Anticommutation bounds for the Kitaev model on a 9-site fragment of the simple cubic lattice

With Pauli matrices X, Y, Z on 9 sites, H is the sum of
−XᵢXⱼ on i–j = 1–2, 3–4, 6–7
−YᵢYⱼ on i–j = 1–3, 2–7, 4–8, 6–9
−ZᵢZⱼ on i–j = 1–6, 2–4, 3–5, 7–8
Bound its lowest eigenvalue E₀.

Bounds are rounded outwards (lower ones down, upper ones up). Percentages come from the printed bounds.

The 11 terms alone give E₀ ≥ −11×1 = −11. If strings P anticommute in pairs, (Σ cP)² = Σ c². Split H into such groups, and add up their minima:
  −X₁X₂ − Y₂Y₇ − Z₂Z₄ ≥ −√3
  −X₃X₄ − Y₁Y₃ − Z₃Z₅ ≥ −√3
  −X₆X₇ − Y₆Y₉ − Z₁Z₆ ≥ −√3
  −Y₄Y₈ − Z₇Z₈ ≥ −√2
So E₀ ≥ −3×√3 − √2 ≥ −6.611.

From above, take a stabilizer state with Y₂Y₇ = Y₄Y₈ = Z₁Z₆ = Z₃Z₅ = +1. The other 7 terms average 0, as each anticommutes with one of these (X₁X₂ with Y₂Y₇, X₃X₄ with Y₄Y₈, X₆X₇ with Y₂Y₇, Y₁Y₃ with Z₁Z₆, Y₆Y₉ with Z₁Z₆, Z₂Z₄ with Y₂Y₇, Z₇Z₈ with Y₂Y₇). So E₀ ≤ −4×1 = −4.

Diagonalization certifies −6.34518 ≤ E₀ ≤ −6.34517. Relative to that upper bound, the groups are 4.2% off and the stabilizer state 37%. A moment bound minimizes ⟨H⟩ requiring only ⟨O†O⟩ ≥ 0, for O in the span of 1 and:
  the 27 single Paulis (11 moments after symmetry): no gain over −11
  the 11 terms, knowing only which anticommute (Lovász): E₀ ≥ −6.548, 3.2% off
  the terms, with their true products (47 moments): E₀ ≥ −6.548, 3.2% off
  + all strings on a site or bond (94 moments): E₀ ≥ −6.548, 3.2% off
  + products of touching terms (169 moments): E₀ ≥ −6.364, 0.30% off
  + products of any two terms (321 moments, 0.1 s): E₀ ≥ −6.34518, <0.001% off

Uncertified means of each type of term:
term | Lovász | last relaxation | a ground state
XX | 0.522 | 0.486 | 0.486
YY | 0.622 | 0.611 | 0.611
ZZ | 0.622 | 0.611 | 0.611